Bounds on the charge dispersion of a superconducting island with Josephson energy −30 cos φ − 3 cos 2φ − 0.4 cos 4φ

A superconducting island has H = 4(n − g)² + V in units of its charging energy e²/2C, with V = −30 cos φ − 3 cos 2φ − 0.4 cos 4φ. The phase φ has period 2π, and n = −i d/dφ counts Cooper pairs, with no cut-off. The offset charge is g. V has a local minimum of −33.4 at φ = 0; a local maximum of 26.6 at φ = π. Bound the charge dispersion, Δ, which is the ground energy at g = ½ minus that at g = 0.

Bounds, including derived ones, are rounded outwards (lower ones down, upper ones up). Percentages and the relative width of Δ's interval come from the printed numbers.

Gauging g away makes ψ periodic at g = 0 and antiperiodic at g = ½. Let E₀ be the lowest periodic level, and E₊ and E₋ the lowest even and odd antiperiodic ones, so that Δ = min(E₊, E₋) − E₀. In z = cos φ, V = −3.2z⁴ − 2.8z² − 30z + 2.6. Each of these states has the sign of a known function G, so μₜ = ∫zᵗ Gψ dφ are moments of a positive measure (Handy and Bessis). Write (H − E)Gh = GR, with primes for d/dz. Then ∫GRψ = 0 for h = zᵗ is their recursion, and their Hankel minors are nonnegative.
For E₀, with G = 1 and μ₀ = 1:
  R = (4z² − 4)h″ + 4zh′ + (−3.2z⁴ − 2.8z² − 30z + 2.6 − E)h
  −3.2μₜ₊₄ − 2.8μₜ₊₂ − 30μₜ₊₁ + [0.2(20t² + 13) − E]μₜ − 4t(t − 1)μₜ₋₂ = 0
  μ₄ = (13 − 5E − 150μ₁ − 14μ₂)/16
  μ₅ = (33μ₁ − 5Eμ₁ − 150μ₂ − 14μ₃)/16
  μ₆ = (−411 + 35E + 1050μ₁ + 842μ₂ − 40Eμ₂ − 1200μ₃)/128
  μ₂μ₄ − μ₃² = (13μ₂ − 5Eμ₂ − 150μ₁μ₂ − 14μ₂² − 16μ₃²)/16 ≥ 0
For E₊, with G = cos(φ/2) and μ₀ = 1:
  R = (4z² − 4)h″ + (8z − 4)h′ + (−3.2z⁴ − 2.8z² − 30z + 3.6 − E)h
  −3.2μₜ₊₄ − 2.8μₜ₊₂ − 30μₜ₊₁ + [0.4(10t² + 10t + 9) − E]μₜ − 4tμₜ₋₁ − 4t(t − 1)μₜ₋₂ = 0
  μ₄ = (18 − 5E − 150μ₁ − 14μ₂)/16
  μ₅ = (−20 + 58μ₁ − 5Eμ₁ − 150μ₂ − 14μ₃)/16
  μ₆ = (−446 + 35E + 730μ₁ + 1202μ₂ − 40Eμ₂ − 1200μ₃)/128
  μ₂μ₄ − μ₃² = (18μ₂ − 5Eμ₂ − 150μ₁μ₂ − 14μ₂² − 16μ₃²)/16 ≥ 0
For E₋, with G = sin(φ/2) and μ₀ = 1:
  R = (4z² − 4)h″ + (8z + 4)h′ + (−3.2z⁴ − 2.8z² − 30z + 3.6 − E)h
  −3.2μₜ₊₄ − 2.8μₜ₊₂ − 30μₜ₊₁ + [0.4(10t² + 10t + 9) − E]μₜ + 4tμₜ₋₁ − 4t(t − 1)μₜ₋₂ = 0
  μ₄ = (18 − 5E − 150μ₁ − 14μ₂)/16
  μ₅ = (20 + 58μ₁ − 5Eμ₁ − 150μ₂ − 14μ₃)/16
  μ₆ = (−446 + 35E + 1370μ₁ + 1202μ₂ − 40Eμ₂ − 1200μ₃)/128
  μ₂μ₄ − μ₃² = (18μ₂ − 5Eμ₂ − 150μ₁μ₂ − 14μ₂² − 16μ₃²)/16 ≥ 0

An h with R > 0 contradicts this, and so excludes E. For G = 1 and E = −23.9,
  h = −z⁴ − z³ − 0.7z² − 1.4z − 0.16
  h′ = −4z³ − 3z² − 1.4z − 1.4
  h″ = −12z² − 6z − 1.4
  R = 3.2z⁸ + 3.2z⁷ + 5.04z⁶ + 37.28z⁵ − 58.028z⁴ − 37.58z³ + 60.698z² − 13.9z + 1.36
R is positive for −1 < z < 1, with minimum 0.15 at z ≈ 0.905. Here h changes sign at z ≈ −0.120. Kept only where h < 0, so that hR < 0, the test function is a trial state of energy below E, so E₀ < −23.9.
For G = cos(φ/2) and E = −27,
  h = z² + 0.4
  h′ = 2z
  h″ = 2
  R = −3.2z⁶ − 4.08z⁴ − 30z³ + 53.48z² − 20z + 4.24
R is positive for −1 < z < 1. As h > 0 too, the local energy E + R/h exceeds E, and E₊ > −27 (Barta).
The table has the best bounds found as more moments are used, each with an exactly checked h. Diagonalization guides the search for E.

moments up to | E₀ | E₊ | E₋ | Δ | seconds
z⁴ | [−33.5, 27.0] | [−32.5, 27.7] | [−32.6, 27.7] | ≤ 61.2 | 0.1
z⁶ | [−26.9, −17.3] | [−26.1, −19.9] | [−15.6, 1.4] | ≤ 7 | 0.1
z⁸ | [−24.65, −24.00] | [−24.52, −24.15] | [−8.8, −7.1] | ≤ 0.5 | 0.1
z¹⁰ | [−24.386, −24.349] | [−24.376, −24.358] | [−7.84, −7.742] | ≤ 0.028 | 0.1
z¹² | [−24.3690, −24.3676] | [−24.36858, −24.36798] | [−7.7863, −7.7826] | ≤ 0.00102 | 0.2
z¹⁶ | [−24.36833175, −24.36833078] | [−24.36831319, −24.36831282] | [−7.7842494, −7.7842468] | [0.00001759, 0.00001893] | 0.3
z²⁰ | [−24.3683312651, −24.3683312643] | [−24.3683130219, −24.3683130211] | [−7.7842479812, −7.7842479804] | [0.0000182424, 0.0000182440] | 0.4

The last interval for Δ has a width of 8.8×10⁻⁵ times its midpoint. At g = ½ the ground state is even about φ = 0 in this gauge, and the first excitation energy lies in [16.5840650399, 16.5840650415].

The same method gives Δ as the capacitance is scaled, with V and the unit of energy kept. The factors 2 and 3 were not tried, as diagonalization gives too small a Δ there. The semiclassical estimate is 2ω exp(−S)/√(eπ), where ω is a well's harmonic quantum and S the action under the barrier at ω/2 above the minimum.

factor | Δ | ω | S | estimate | against the nearer bound
0.5 | [0.00261360, 0.00261386] | 27.83 | 8.486 | 0.00393 | 50% above
1 | [0.0000182424, 0.0000182440] | 19.68 | 13.204 | 2.48×10⁻⁵ | 36% above